Seven s and d bosons between the U(5), O(6) and SU(3) limits: the lowest L = 0 level

In the interacting boson model of a nucleus, seven bosons occupy one s and five d states. With n_d the number of d bosons, d̃_m = (−1)^m d_(−m) and T_k = [d† × d̃] coupled to rank k,
H = 55 n_d − Q·Q + 2 T₃·T₃, Q = d†s + s†d̃ − 0.8 (√7/2) T₂,
in units of the quadrupole strength. Bound E, the lowest energy with angular momentum L = 0.

After allowing for any numerical error, bounds are rounded outwards (lower ones down, upper ones up), and gaps come from the printed numbers. In the pair matrices, diagonal elements are rounded down, and the others away from zero.

Q = 0.2 Q′ + 0.8 Q″ mixes generators of O(6) and SU(3), so Q·Q = 0.2 Q′·Q′ + 0.8 Q″·Q″ − 0.28 T₂·T₂. In the labels σ of O(6) and τ of O(5), Q′·Q′ = σ(σ + 4) − τ(τ + 3), while Q″·Q″ = C/2 − 3L(L + 1)/8 with the SU(3) Casimir C = λ² + μ² + λμ + 3λ + 3μ, and T₂·T₂ = [4n_d(n_d + 5) − 4τ(τ + 3) + L(L + 1)]/14. Also T₃·T₃ = τ(τ + 3)/2 − L(L + 1)/10. So at L = 0, H = f − 0.2 σ(σ + 4) − 0.4 C, with f = 55.4 n_d + 0.08 n_d² + 1.12 τ(τ + 3), and E is at least the sum of the parts' minima. This L allows τ = 0, 3, 6 with n_d = τ, τ + 2, …, and f is least at n_d = 0, τ = 0. With σ ≤ 7 and C ≤ 14·17 (at λ = 14, μ = 0), E ≥ 0 − 15.4 − 95.2 ≥ −110.60. The first two parts both conserve τ, and together are tridiagonal in n_d, since σ(σ + 4) = 7·11 − P†P with P = d̃·d̃ − s². At τ = 0 the diagonal is (−7, 101.72, 214.28, 330.68) and the off-diagonal −0.2·(√420, √560, √324), with no eigenvalue below −7.16. Next, τ = 3 has none below 173.98 and τ = 6 none below 380.36. So E ≥ −7.16 − 95.2 ≥ −102.36.

H is also a sum over 21 pairs, once one-body terms are shared among 6 partners. On the pair states (s², d²) of spin 0, (sd, d²) of spin 2 and d² of spin 4, the pair Hamiltonian, rounded so that its lowest eigenvalues can only fall, is [−1.6667, −4.4722; −4.4722, 10.72], [6.4466, 2.9934; 2.9934, 22.24] and 18.32, with lowest eigenvalues ≥ −3.1127, 5.8982 and 18.32. So E ≥ 21·(−3.1127) ≥ −65.37. Fixing ⟨L·L⟩ = 0 gives −47.52. That optimum is no state, since its unrounded moments give ⟨T₃·T₃⟩ ≈ −0.60.

Squares of one-body operators can't be negative, so they can be subtracted from H first, as can any multiple of L·L, which vanishes in this sector. The best choice, rounded, is O₁†·O₁ + 1.8269 L·L, with O₁ = −0.297 d†s + 2.306 s†d̃ + 0.319 (√7/2) T₂. The pair matrices become [−1.8137, −1.4093; −1.4093, 26.8009], [−1.7756, 1.7944; 1.7944, 27.792] and −1.8827, with lowest eigenvalues ≥ −1.883, −1.8842 and −1.8827. So E ≥ 21·(−1.8842) ≥ −39.57. Unrounded, the bound is −39.55. Reoptimized, it falls to −42.67 without the squares of rank 2, while any other one kind can be left out to these digits.

The lowest L = 0 states of the three symmetry limits, and diagonalization (72 states), give upper bounds. The relaxations' moments are uncertified.
source | bound on E | ⟨n_d⟩ | ⟨n_d²⟩ | ⟨Q·Q⟩ | ⟨T₃·T₃⟩
U(5) vibrator | ≤ −34.99 | 0 | 0 | 35.00 | 0
O(6) γ-soft rotor | ≤ 60.30 | 2.63 | 9.00 | 84.08 | 0.00
SU(3) rotor | ≤ 139.73 | 4.31 | 20.36 | 105.04 | 3.92
diagonalization | ≤ −39.49 | 0.10 | 0.20 | 44.79 | 0.005
with squares (30 ms) | ≥ −39.55 | 0.10 | 0.21 | 45.00 | 0.003
pairs and L·L (30 ms) | ≥ −47.52 | 0.24 | 1.68 | 59.51 | −0.60
So −39.55 ≤ E ≤ −39.49, with the lower bound from the unrounded squares, which aren't printed. Relative to the quadrupole energy 44.79, the gaps are 159% for the separate Casimirs, 140% for the tridiagonal bound, 18% for pairs with ⟨L·L⟩ fixed and 0.13% with squares.

Two lower bounds and the upper bound, for even L up to 8:
L | tridiagonal | with squares | E ≤
0 | −102.36 | −39.55 | −39.49
2 | −44.08 | −28.50 | 8.16
4 | 17.99 | −2.55 | 59.90
6 | 83.82 | 40.15 | 116.07
8 | 153.42 | 100.70 | 176.72
E(2) − E(0) lies between 10.99 and 47.71, and the ratio [E(4) − E(0)]/[E(2) − E(0)] between 1.20 and 9.05.